Kerr modes with frequency doubling on an open chain of three sites

The a are boson annihilation operators, with no limit on the numbers n = a†a. Enclose the lowest eigenvalue E₀ of
  (a) H = 2a₁†a₁ + 2a₂†a₂ + 2a₃†a₃ + a₁†²a₁² + a₂†²a₂² + a₃†²a₃² − (6a₁ + 2a₂ + 6a₃ + 2a₂†²a₁ + 2a₃†²a₂ + h.c.)
  (b) H = −4a₁†a₁ + a₂†a₂ − 4a₃†a₃ + a₁†²a₁² + a₂†²a₂² + a₃†²a₃² − (3a₂ + 3a₂†²a₁ + 3a₃†²a₂ + h.c.)
  (c) H = −2a₁†a₁ − 8a₂†a₂ − 8a₃†a₃ + 2a₁†²a₁² + 3a₂†²a₂² + 2a₃†²a₃² − (6a₁ + 8a₂ + 6a₃ + 3a₂†²a₁ + 6a₃†²a₂ + h.c.)
  (d) H = 2a₁†a₁ + 6a₂†a₂ + 2a₃†a₃ + a₁†²a₁² + 3a₂†²a₂² + a₃†²a₃² − (6a₁ + 12a₂ + 6a₃ + a₂†²a₁ + a₃†²a₂ + h.c.)

Bounds are rounded outwards (lower ones down, upper ones up). Percentages come from the rounded numbers as printed.

(a) With |A|² = A†A, put each term that changes the n's into a square:
  (2/3)|3a₁ − a₂²|² = 6a₁†a₁ + (2/3)a₂†²a₂² − (2a₂†²a₁ + h.c.)
  (2/3)|3a₂ − a₃²|² = 6a₂†a₂ + (2/3)a₃†²a₃² − (2a₃†²a₂ + h.c.)
  3|−2 + a₁|² = 12 + 3a₁†a₁ − (6a₁ + h.c.)
  (2/3)|−3 + a₂|² = 6 + (2/3)a₂†a₂ − (2a₂ + h.c.)
  (2/5)|−5 + 3a₃|² = 10 + (18/5)a₃†a₃ − (6a₃ + h.c.)
Since a†²a² = n(n − 1), what is left is −28 and a function of each whole number n:
  n₁(n₁ − 1) − 7n₁ ≥ −16, at n₁ = 4
  (1/3)n₂(n₂ − 1) − (14/3)n₂ ≥ −56/3, at n₂ = 7
  (1/3)n₃(n₃ − 1) − (8/5)n₃ ≥ −14/5, at n₃ = 3
The squares are nonnegative, so adding all this gives E₀ ≥ −982/15 ≥ −65.4667.

For an upper bound, take coherent states with α = (1.8, 2.4, 2.2), which replace each a and a† by its α. Then ⟨H⟩ = 2·3.24 + 2·5.76 + 2·4.84 + 10.4976 + 33.1776 + 23.4256 − 12·1.8 − 4·2.4 − 12·2.2 − 4·10.368 − 4·11.616 = −50.7552.

Hence −65.4667 ≤ E₀ ≤ −50.7552, a gap of 29% of the trial energy's depth below the vacuum (at 0).

(b) Take
  (1/2)|6a₁ − a₂²|² = 18a₁†a₁ + (1/2)a₂†²a₂² − (3a₂†²a₁ + h.c.)
  (3/4)|4a₂ − a₃²|² = 12a₂†a₂ + (3/4)a₃†²a₃² − (3a₃†²a₂ + h.c.)
  |−3 + a₂|² = 9 + a₂†a₂ − (3a₂ + h.c.)
What is left is −9 and
  n₁(n₁ − 1) − 22n₁ ≥ −132, at n₁ = 11
  (1/2)n₂(n₂ − 1) − 12n₂ ≥ −78, at n₂ = 12
  (1/4)n₃(n₃ − 1) − 4n₃ ≥ −18, at n₃ = 8
So E₀ ≥ −237.

For an upper bound, take coherent states with α = (3, 3.8, 3.6). Then ⟨H⟩ = −4·9 + 14.44 − 4·12.96 + 81 + 208.5136 + 167.9616 − 6·3.8 − 6·43.32 − 6·49.248 = −194.1328.

Hence −237 ≤ E₀ ≤ −194.1328, a gap of 22% of the trial energy's depth below the vacuum (at 0).

(c) Take
  (3/4)|4a₁ − a₂²|² = 12a₁†a₁ + (3/4)a₂†²a₂² − (3a₂†²a₁ + h.c.)
  (3/2)|4a₂ − a₃²|² = 24a₂†a₂ + (3/2)a₃†²a₃² − (6a₃†²a₂ + h.c.)
  3|−2 + a₁|² = 12 + 3a₁†a₁ − (6a₁ + h.c.)
  (8/3)|−3 + a₂|² = 24 + (8/3)a₂†a₂ − (8a₂ + h.c.)
  2|−3 + a₃|² = 18 + 2a₃†a₃ − (6a₃ + h.c.)
What is left is −54 and
  2n₁(n₁ − 1) − 17n₁ ≥ −45, at n₁ = 5
  (9/4)n₂(n₂ − 1) − (104/3)n₂ ≥ −454/3, at n₂ = 8
  (1/2)n₃(n₃ − 1) − 10n₃ ≥ −55, at n₃ = 10
So E₀ ≥ −916/3 ≥ −305.3334.

For an upper bound, take coherent states with α = (2, 2.8, 3.2). Then ⟨H⟩ = −2·4 − 8·7.84 − 8·10.24 + 2·16 + 3·61.4656 + 2·104.8576 − 12·2 − 16·2.8 − 12·3.2 − 6·15.68 − 12·28.672 = −271.872.

Hence −305.3334 ≤ E₀ ≤ −271.872, a gap of 12% of the trial energy's depth below the vacuum (at 0).

(d) Take
  |a₁ − a₂²|² = a₁†a₁ + a₂†²a₂² − (a₂†²a₁ + h.c.)
  (1/6)|3a₂ − 2a₃²|² = (3/2)a₂†a₂ + (2/3)a₃†²a₃² − (a₃†²a₂ + h.c.)
  |−3 + 2a₁|² = 9 + 4a₁†a₁ − (6a₁ + h.c.)
  |−4 + 3a₂|² = 16 + 9a₂†a₂ − (12a₂ + h.c.)
  (2/5)|−5 + 3a₃|² = 10 + (18/5)a₃†a₃ − (6a₃ + h.c.)
What is left is −35 and
  n₁(n₁ − 1) − 3n₁ ≥ −4, at n₁ = 2
  2n₂(n₂ − 1) − (9/2)n₂ ≥ −5, at n₂ = 2
  (1/3)n₃(n₃ − 1) − (8/5)n₃ ≥ −14/5, at n₃ = 3
So E₀ ≥ −234/5 = −46.8.

For an upper bound, take coherent states with α = (1.4, 1.2, 1.4). Then ⟨H⟩ = 2·1.96 + 6·1.44 + 2·1.96 + 3.8416 + 3·2.0736 + 3.8416 − 12·1.4 − 24·1.2 − 12·1.4 − 2·2.016 − 2·2.352 = −40.752.

Hence −46.8 ≤ E₀ ≤ −40.752, a gap of 15% of the trial energy's depth below the vacuum (at 0). Numerically (uncertified) E₀ ≈ −41.8194, so the lower bound has 82% of the slack.